A quantum dot of 23 unit cubes in three layers

Layer 1:
· · A B
C D E F
G H I ·

Layer 2:
· · J ·
K L M ·
N O P ·

Layer 3:
· · Q ·
R S T ·
U V W ·

Layers are stacked along z, with x to the right and y up the page. Bound the lowest eigenvalue λ of the continuum −∇² in the union of A to W, with ψ = 0 on its surface. Where is the coarse lower bound's slack?

Bounds are rounded outwards (lower ones down, upper ones up). Gaps come from the printed bounds.

Enlarging the dot lowers λ, so the enclosing 4×3×3 box gives λ ≥ π²(1/16 + 1/9 + 1/9) ≥ 2.810. The ball of the same volume 23, with a radius just under 1.7642, lies lower too (Faber–Krahn), so λ ≥ π²/1.7642² ≥ 3.171. Along a wall-to-wall chord of length ℓ, the kinetic energy is at least π²/ℓ² per unit probability. Summed over the axis-parallel chords through a point, 1/ℓ² is 1/16 + 1/9 + 1/9 = 41/144 in E; 1/9 + 1/9 + 1/9 = 1/3 in I, M, P, T and W; 1/16 + 1/9 + 1/4 = 61/144 in C and D; 1/9 + 1/9 + 1/4 = 17/36 in A, G, H, K, L, N, O, R, S, U and V; 1/9 + 1/9 + 1 = 11/9 in J and Q; 1/16 + 1/4 + 1 = 21/16 in F; and no less in B. So λ ≥ 41π²/144 ≥ 2.810.

A plane section, which costs at least its own lowest level (certified separately), can replace two of the chords. Each cube then pays for its section and for the chord normal to it.

normal | sections and their lower bounds | a cheapest cube | λ ≥
x | AEIJMPQTW 2.19; CGKNRU, DHLOSV 3.56; BF 12.33 | E: 2.19 + π²/16 | 2.80
y | CDEFKLMRST 2.17; GHINOPUVW 2.19; ABJQ 9.35 | E: 2.17 + π²/9 | 3.26
z | ABCDEFGHI 3.16; JKLMNOP, QRSTUVW 3.47 | A: 3.16 + π²/9 | 4.25

The inscribed 3×2×3 box CDEGHIKLMNOPRSTUVW gives λ ≤ 17π²/36 ≤ 4.661. A better trial state mixes the normalized ground states of three boxes, each extended by zero: u₁ on CDEGHIKLMNOPRSTUVW (3×2×3, level 4.661), u₂ on AEIJMPQTW (1×3×3, level 12.07) and u₃ on ABEF (2×2×1, level 14.81). Where they overlap, (∫uᵢuⱼ, ∫∇uᵢ·∇uⱼ) is (0.290, 0.955) for u₁u₂; (0.0212, −0.103) for u₁u₃; (0.174, 0.812) for u₂u₃. These are rounded to the safe side, and ψ = 50u₁ + 3u₂ + u₃ has ∫ψ² ≥ 2600.164 and ∫|∇ψ|² ≤ 12057.012, so λ ≤ 4.638.

Hersch's method gives each shared face its own number p, and adds p∫ψ² over that face to the energy on one side and −p∫ψ² on the other, which changes nothing in total. Each cube then separates into intervals with these Robin coefficients at their ends (∞ at walls), and λ is at least the lowest cube's level. The table gives each interval's two coefficients and its ground state, with rounded constants and coordinates measured within the cube, and adds up the exact levels, each rounded down.

cube | x ends: ground state | y | z | level ≥
A | (∞, 2.37): sin(2.36x) | (−2, ∞): sinh(1.92(1−y)) | (∞, 0.07): sin(1.61z) | 5.563 − 3.668 + 2.605 = 4.500
B | (−2.37, ∞): sinh(2.33(1−x)) | (−0.99, ∞): sin(0.173(1−y)) | (∞, ∞): sin(πz) | −5.407 + 0.029 + 9.869 = 4.491
C | (∞, −0.67): sin(0.963x) | (−0.01, ∞): sin(1.56(1−y)) | (∞, −0.6): sin(1.05z) | 0.927 + 2.447 + 1.108 = 4.482
D | (0.67, 0.16): cos(0.852x − 0.67) | (0.09, ∞): sin(1.63(1−y)) | (∞, −0.6): sin(1.05z) | 0.725 + 2.644 + 1.108 = 4.477
E | (−0.16, 3.09): sin(1.09(1−x) + 0.34) | (0.31, 2): sin(1.25(1−y) + 0.56) | (∞, −0.34): sin(1.32z) | 1.180 + 1.571 + 1.738 = 4.489
F | (−3.09, ∞): sinh(3.08(1−x)) | (∞, 0.99): sin(2.03y) | (∞, ∞): sin(πz) | −9.468 + 4.102 + 9.869 = 4.503
G | (∞, −0.68): sin(0.949x) | (∞, 0.01): sin(1.58y) | (∞, −0.6): sin(1.05z) | 0.900 + 2.487 + 1.108 = 4.495
H | (0.68, 0.48): cos(1.02x − 0.59) | (∞, −0.09): sin(1.51y) | (∞, −0.58): sin(1.08z) | 1.049 + 2.284 + 1.159 = 4.492
I | (−0.48, ∞): sin(1.19(1−x)) | (∞, −0.31): sin(1.34y) | (∞, −0.53): sin(1.13z) | 1.407 + 1.806 + 1.284 = 4.497
J | (∞, ∞): sin(πx) | (−2.44, ∞): sinh(2.40(1−y)) | (−0.07, 0.6): cos(0.643z + 0.11) | 9.869 − 5.761 + 0.412 = 4.520
K | (∞, −0.66): sin(0.976x) | (−0.01, ∞): sin(1.56(1−y)) | (0.6, 0.6): cos(1.04z − 0.52) | 0.953 + 2.447 + 1.089 = 4.489
L | (0.66, 0.18): cos(0.860x − 0.65) | (0.08, ∞): sin(1.62(1−y)) | (0.6, 0.63): cos(1.06z − 0.52) | 0.740 + 2.624 + 1.113 = 4.477
M | (−0.18, ∞): sin(1.45(1−x)) | (0.15, 2.44): sin(1.23(1−y) + 0.47) | (0.34, 0.63): cos(0.939z − 0.35) | 2.093 + 1.504 + 0.881 = 4.478
N | (∞, −0.68): sin(0.949x) | (∞, 0.01): sin(1.58y) | (0.6, 0.61): cos(1.05z − 0.52) | 0.900 + 2.487 + 1.097 = 4.484
O | (0.68, 0.53): cos(1.05x − 0.58) | (∞, −0.08): sin(1.52y) | (0.58, 0.61): cos(1.04z − 0.51) | 1.093 + 2.304 + 1.080 = 4.477
P | (−0.53, ∞): sin(1.13(1−x)) | (∞, −0.15): sin(1.47y) | (0.53, 0.63): cos(1.03z − 0.48) | 1.284 + 2.158 + 1.054 = 4.496
Q | (∞, ∞): sin(πx) | (−2.58, ∞): sinh(2.55(1−y)) | (−0.6, ∞): sin(1.05(1−z)) | 9.869 − 6.496 + 1.108 = 4.481
R | (∞, −0.66): sin(0.976x) | (−0.02, ∞): sin(1.56(1−y)) | (−0.6, ∞): sin(1.05(1−z)) | 0.953 + 2.427 + 1.108 = 4.488
S | (0.66, 0.24): cos(0.896x − 0.63) | (0.09, ∞): sin(1.63(1−y)) | (−0.63, ∞): sin(1.02(1−z)) | 0.803 + 2.644 + 1.031 = 4.478
T | (−0.24, ∞): sin(1.40(1−x)) | (0.11, 2.58): sin(1.22(1−y) + 0.44) | (−0.63, ∞): sin(1.02(1−z)) | 1.963 + 1.486 + 1.031 = 4.480
U | (∞, −0.68): sin(0.949x) | (∞, 0.02): sin(1.58y) | (−0.61, ∞): sin(1.04(1−z)) | 0.900 + 2.507 + 1.082 = 4.489
V | (0.68, 0.56): cos(1.06x − 0.57) | (∞, −0.09): sin(1.51y) | (−0.61, ∞): sin(1.04(1−z)) | 1.119 + 2.284 + 1.082 = 4.485
W | (−0.56, ∞): sin(1.10(1−x)) | (∞, −0.11): sin(1.50y) | (−0.63, ∞): sin(1.02(1−z)) | 1.209 + 2.242 + 1.031 = 4.482

Hence λ ≥ 4.477, set by D, L and O, which beats the planes' 4.25. Subdividing tightens this. Each row below uses the optimal p on its grid for the lower bound, and Rayleigh–Ritz with piecewise triquadratic functions for the upper one. Graded parts grow as 1:3:5 from both ends.

parts per side | numbers p | functions | lower | upper | gap/upper | time
1 | 41 | 91 | 4.483 | 4.605 | 2.6% | 20 ms
2 equal | 440 | 1063 | 4.520 | 4.574 | 1.2% | 0.1 s
4 equal | 3968 | 10063 | 4.544 | 4.569 | 0.55% | 2.1 s
4 graded | 3968 | 10063 | 4.550 | 4.567 | 0.37% | 2.3 s
6 graded | 13896 | 35831 | 4.5574 | 4.5657 | 0.18% | 21 s

With undivided cubes, the best p makes all 23 levels equal, and their Lagrange multipliers act as probabilities. On the best trial state the 23 inequalities have a total slack of 4.5657 − 4.483 ≈ 0.083. The shares, uncertified, are:

cube | multiplier | trial probability | slack
L | 18.2% | 18.3% | 6.8%
O | 16.9% | 17.6% | 0.4%
M | 9.1% | 7.8% | 37.6%
P | 5.9% | 6.1% | 0.2%
D | 5.9% | 6.0% | 2.2%
S | 5.7% | 5.8% | 1.7%
H | 5.5% | 5.7% | 0.2%
V | 5.3% | 5.6% | 0.1%
K | 4.9% | 5.4% | <0.1%
N | 4.9% | 5.3% | 0.1%
E | 3.8% | 2.8% | 29.3%
T | 2.7% | 2.4% | 10.5%
I | 2.0% | 2.1% | 0.6%
W | 1.8% | 1.9% | <0.1%
C, G, R, U (each) | 1.6% | 1.7% | <0.1%
J | 0.5% | 0.2% | 4.0%
A | 0.3% | 0.1% | 3.3%
Q | 0.1% | 0.1% | 1.2%
F | 0.1% | <0.1% | 1.7%
B | <0.1% | <0.1% | 0.1%